Error bounds on the dipole moment μ_z of MgSe

MgSe has a bond of 2.27 Å, with z pointing from Mg to Se. Ĥ is the Coulomb Hamiltonian of 8 electrons (38 more are frozen) in 8 orbitals: 10σ² 11σ² 5π⁴ of Hartree–Fock (RHF) in cc-pVTZ, and the 4 virtual combinations closest to the ANO-RCC-MB space. Its rounded integrals define a finite-basis problem, not the continuum one. Energies are in mEh, with totals counted from E(RHF) = −2599.495 Eh. The Fock levels are 10σ −776 (83% on Se), 11σ −331 (67% on Se), 5π −286 (89% on Se), 12σ −46 (80% on Mg), 6π 79 (89% on Mg) and 13σ 244 (70% on Mg). Percentages are uncertified weights of orbitals on atoms and, below, of vectors in excitations i → a of the RHF determinant (only the largest are listed).

ψ is the lowest of 492 ¹A₁ states (in C₂v), and A is the dipole moment μ_z, Σqz over all charges q, about the centre of nuclear charge (in D). Operators are projected on these states. Atomic orbitals are the valence ANO-RCC-MB functions, projected on the active orbitals and Löwdin-orthogonalized. Enclose ⟨A⟩ in ψ from the means E, a and standard deviations σ, Δ of Ĥ, A in trial states φ: the normalized Møller–Plesset wavefunctions through a given order. A sharp floor under the second level may be used. Bounds are rounded outwards. Widths are taken from the printed bounds; other table entries, intermediate steps and diagnostics use unrounded values.

As an exception, ratios quoted in the text come from the printed numbers. Bounds on sin θ are rounded up, and the worst-case cos θ down.

The one-electron matrix of A has the rounded eigenvalues −6.04, −2.59 (×2), −0.5, 4.68, 8.34 (×2), 13.38, and the frozen electrons add 0.99. Filling the unrounded ones from either end with 4 pairs gives A₋ = −22.5 ≤ A ≤ A₊ = 70.5. Shell by shell, RHF gives 0.991 (frozen electrons) − 2×2.169 (10σ) + 2×0.839 (11σ) − 4×1.788 (5π) ≈ −8.82. The determinant's Δ² = 2×5.64² (11σ → 12σ) + 4×2.85² (5π → 6π) + 2×1.89² (11σ → 13σ) + … ≈ 10.2², and its σ² = 163² is 25% 11σ 5π → 12σ 6π, 15% 11σ² → 12σ² and 14% 5π² → 6π². The second ¹A₁ level (61% 11σ → 12σ), rounded down, is β = 62. A verified Cholesky factorization of Ĥ − β plus a rank-one term proves that only ψ lies below it (this step needs the whole matrix, and is not timed below).

Write ψ = φ cos θ + χ sin θ, with χ ⊥ φ. Any admixture of levels above β adds to the spread of φ's energy, so (Temple, Eckart) tan θ ≤ σ/(β − E), which for order 1 is 97.75/(62 + 34.8): at worst, sin θ = 0.711 and cos θ = 0.7031. If B ⪰ 0 has mean b in φ, Cauchy–Schwarz gives ⟨B⟩ ≥ ⟨ψ|B|φ⟩²/b ≥ (b cos θ − Δ sin θ)²/b for a positive bracket (Weinhold). Here a = −8.23 and Δ = 8.735. For B = A + 22.5 the bracket is 14.27×0.7031 − 8.735×0.711 = 3.82, so ⟨A⟩ ≥ −22.5 + 3.82²/14.27 ≈ −21.5. For B = 70.5 − A the bracket is 78.73×0.7031 − 8.735×0.711 = 49.14, so ⟨A⟩ ≤ 70.5 − 49.14²/78.73 ≈ 40.

The same steps for each trial state, with the milliseconds taken to find it, give:
φ | dimension | ms | E | σ | a | Δ | sin θ ≤ | lower | upper
RHF | 1 | <0.1 | 0.0 | 163 | −8.82 | 10.2 | 0.935 | A₋ | 66.2
order 1 | 51 | 0.4 | −34.8 | 97.8 | −8.23 | 8.73 | 0.711 | −21.5 | 39.8
order 2 | 333 | 0.8 | −41.5 | 93.1 | −6.71 | 8.60 | 0.669 | −20.3 | 36.0
order 3 | 485 | 1 | −41.9 | 112 | −6.67 | 8.36 | 0.735 | −21.2 | 42.8
order 4 | 492 | 1 | −39.7 | 147 | −6.07 | 8.55 | 0.823 | −22.2 | 53.1
order 6 | 492 | 2 | −26.9 | 267 | −5.71 | 9.24 | 0.949 | A₋ | 67.5
order 8 | 492 | 2 | 15.9 | 491 | −4.87 | 11.3 | 0.996 | A₋ | A₊

Order 3 has a lower energy than order 2 but a weaker bound on θ. Every interval contains the RHF value, −8.82, so the direction of the correlation shift is not decided. The sign of ⟨A⟩ is left open. The width at order 2 is 22 times 2.53, the distance from RHF's −8.82 to the uncertified true −6.29.

Diagonalization (uncertified) gives E₀ = −46.74 and ⟨A⟩ = −6.287, and locates the slack. For some of the trial states, the table compares the bound on sin θ that an exact E₀ would allow with the true value, and then shows what the error χ is made of and how much it changes ⟨A⟩:
φ | E − E₀ | Eckart's √((E − E₀)/(β − E₀)) | true sin θ | χ | cosine of χ and (A − a)φ | linear term, sin 2θ ⟨χ, Aφ⟩ | ⟨A⟩ − a
order 1 | 12 | 0.34 | 0.18 | 52% singles | 0.60 | 1.9 | 1.9
order 2 | 5.3 | 0.22 | 0.089 | 74% doubles | 0.22 | 0.33 | 0.43
order 3 | 4.9 | 0.22 | 0.062 | 38% singles | 0.28 | 0.29 | 0.38

At order 2, the bound on sin θ is 7.5 times the truth: it allows for an error only 109 above E₀, while the root-mean-square excitation is 1040. For order 2, (A − a)φ is 89% singles and χ mainly doubles, and taking the two as parallel overstates the linear term 4.5-fold.

With order 2's sin θ ≤ 0.669, other observables are bounded too:
observable | range | RHF | a | Δ | lower | upper
Mg–Se midpoint density, the density of all electrons halfway between those nuclei (in a₀⁻³) | [0.0022, 0.0833] | 0.0699 | 0.0674 | 0.0209 | 0.0204 | A₊
Mg–Se π bond order, ½(u†v + v†u) summed over spin, for their atomic p_x orbitals u and v | [−1, 1] | 0.63 | 0.65 | 0.526 | −0.54 | A₊

Varying Mg–Se, with new orbitals, order 2 gives:
Mg–Se | β − E | σ | sin θ ≤ | range | a | Δ | lower | upper
2.00 Å | 115 | 86.1 | 0.600 | [−20.2, 63.8] | −6.4 | 8.11 | −17.5 | 26.3
2.27 Å | 103 | 93.1 | 0.669 | [−22.5, 70.5] | −6.7 | 8.60 | −20.3 | 36.0
2.70 Å | 91 | 57.7 | 0.537 | [−27, 82] | −7 | 8.91 | −20 | 27
3.10 Å | 58 | 34.7 | 0.511 | [−31, 92] | −6 | 9.18 | −20 | 28
3.60 Å | 18 | 30.6 | 0.863 | [−35, 106] | −5 | 9.40 | −34 | 86